Lehmann's bounds on two ³B₂ levels of Li₃⁷⁺ (isosceles triangle with apex angle 120°, R = 1.5 bohr)

Two electrons move in the continuum around fixed nuclei: Li(1) and Li(3) are each a distance R from Li(2), at an angle of 120°, where R = 1.5. In atomic units Ĥ = h₁ + h₂ + 1/r₁₂, with h = −∇²/2 − 3/r_Li(1) − 3/r_Li(2) − 3/r_Li(3). Energies omit the nuclear repulsion, 2·9/1.5 + 9/2.598 ≈ 15.464. The point group is C2v, with Li(1) at (0, 1.30, −0.25), Li(2) at (0, 0, 0.50) and Li(3) at (0, −1.30, −0.25). In the sector ³B₂ (transforming like y), the levels are E₀ ≤ E₁ ≤ …, with each multiplet counted once. Enclose the lowest few together.

Energy bounds are rounded outwards (lower ones and ρ down, upper ones up), and certified gaps are rounded up. The height above E₀ and its percentage come from the printed bounds.

The states of h below −2.68 are counted by the eigenvalues above 1 of its Birman–Schwinger kernel. Expanding that in 1518 Sturmians, with a bound on the rest, shows that eigenvalue number 16 is at most 0.971, so there are only 15: 7×a₁ + 4×b₂ + 3×b₁ + a₂. Gaussian orbitals |i⟩ approximate those, and 4×a₁ + 2×b₁ + 3×b₂ + a₂ more allow for correlation. Bounds on their residuals prove h ≥ Σ eᵢ|i⟩⟨i| − 2.68(1 − P), where P projects on all 25. These are the main ones used below, with their radius about the centre of charge, their mean inverse distance from each kind of centre (which shows where they sit) and their e:

orbital | √⟨r²⟩ | ⟨1/r_Li(1)⟩ | ⟨1/r_Li(2)⟩ | e
1a₁ | 0.821 | 0.81 | 2.62 | −8.653
1b₂ | 1.37 | 1.69 | 0.71 | −7.709
2a₁ | 1.32 | 1.58 | 1.16 | −7.484
3a₁ | 1.24 | 0.75 | 0.94 | −4.668
2b₂ | 1.4 | 0.80 | 1.01 | −4.266
3b₂ | 1.9 | 0.72 | 0.63 | −3.449
4b₂ | 2.2 | 0.69 | 0.48 | −3.156

Without repulsion a configuration has its bare energy, the sum of its e. A state with an electron outside P is only known to lie above −8.653 − 2.68 = −11.333, a ceiling on every bound from these orbitals. Bazley's projection restores part of the repulsion: by Cauchy–Schwarz, 1/r₁₂ is at least the operator that is (Q r₁₂ Q)⁻¹ on a set Q of configurations and 0 elsewhere, so that replacement lowers every level.

Alone in Q, a configuration is lifted by 1/⟨r₁₂⟩, which is less than its true ⟨1/r₁₂⟩, while the others stay at their bare energies. The lowest few are:

sector | configuration | bare | ⟨r₁₂⟩ | bare + 1/⟨r₁₂⟩ | ⟨1/r₁₂⟩
³B₂ | 1a₁ 1b₂ | −8.653 − 7.709 = −16.362 | 1.708 | −15.78 | 0.651
³B₂ | 1b₂ 2a₁ | −7.709 − 7.484 = −15.193 | 2.392 | −14.77 | 0.461
³B₂ | 1a₁ 2b₂ | −8.653 − 4.266 = −12.919 | 1.449 | −12.23 | 0.828
³B₂ | 1b₂ 3a₁ | −7.709 − 4.668 = −12.377 | 1.734 | −11.80 | 0.682
³B₂ | 1a₁ 3b₂ | −8.653 − 3.449 = −12.102 | 1.932 | −11.58 | 0.617
³B₂ | 1a₁ 4b₂ | −8.653 − 3.156 = −11.809 | 2.313 | −11.38 | 0.492
³B₂ | 2a₁ 2b₂ | −7.484 − 4.266 = −11.750 | 1.835 | −11.21 | 0.699

That projection supplies a ρ ≤ Eₙ. Take the lowest n Ritz functions ψ of K correlated Gaussians, with upper bounds λ and residuals r = (Ĥ − λ)ψ. If their matrix of (Ĥ − x)(Ĥ − ρ) has k negative eigenvalues, then at least k levels lie between x and ρ, so Eₙ₋ₖ > x. That is Lehmann's bound. Even with half its kinetic energy, h is certified to stay above −15.1. So with T the electrons' kinetic energy and any s > 0, Ĥ + c ≥ (T + s)/2 for c = 30.2 + s/2. Dividing the product by Ĥ + c gives a weighted bound, in which (ρ + c)μ takes the place of ‖r‖² when x is near λ, for a certified μ ≥ 2⟨r|(T + s)⁻¹|r⟩. For comparison, "one by one" estimates the gap from applying that to single functions from the top down, each taking as its ρ the better of the result for the level above and Bazley's bound on it.

³B₂ has 11·7 (a₁⊗b₂) + 5·2 (b₁⊗a₂) = 87 configurations. With Q made from the lowest orbitals:

orbitals | size of Q | E₀ ≥ | E₁ ≥ | E₂ ≥
2 | 1 | −15.777 | −15.193 | −12.919
3 | 2 | −15.766 | −14.753 | −12.919
4 | 3 | −15.763 | −14.752 | −12.919
6 | 6 | −15.753 | −14.742 | −12.223
9 | 11 | −15.751 | −14.742 | −12.211
15 | 31 | −15.745 | −14.734 | −12.206
20 | 53 | −15.741 | −14.733 | −12.182
25 | 87 | −15.735 | −14.727 | −12.176

Take n = 2, ρ = −12.176, s = 10 and c = 35.2. In brackets is each Ritz value's gap to its weighted lower bound, with both rounded outwards:

K | λ₀ | λ₁ | seconds
8 | −15.624 (1.013) | −14.605 (1.415) | 0.3
16 | −15.693 (0.276) | −14.687 (0.289) | 0.6
32 | −15.712 (0.038) | −14.702 (0.048) | 1.6
64 | −15.7149 (0.0046) | −14.7050 (0.0062) | 4.5
128 | −15.71520 (0.00055) | −14.70532 (0.00068) | 15
256 | −15.715235 (0.000058) | −14.705347 (0.000082) | 59

At K = 256, the certified gaps compare with the estimates from the matrix's diagonal alone:

level | ‖r‖²/(ρ − λ) | unweighted gap | μ(ρ + c)/(ρ − λ) | weighted gap | one by one
E₀ | 0.565/3.539235 ≈ 0.16 | 0.17 | 8.77×10⁻⁶·23.024/3.539235 ≈ 5.7×10⁻⁵ | 0.000058 | 0.00018
E₁ | 0.637/2.529347 ≈ 0.25 | 0.26 | 8.91×10⁻⁶·23.024/2.529347 ≈ 8.1×10⁻⁵ | 0.000082 | 8.1×10⁻⁵

level | leading configurations (uncertified) | best enclosure | height above E₀
E₀ | 1a₁ 1b₂ 98% | [−15.715293, −15.715235] | —
E₁ | 1b₂ 2a₁ 98% | [−14.705429, −14.705347] | [1.009806, 1.009946] (±0.0069%)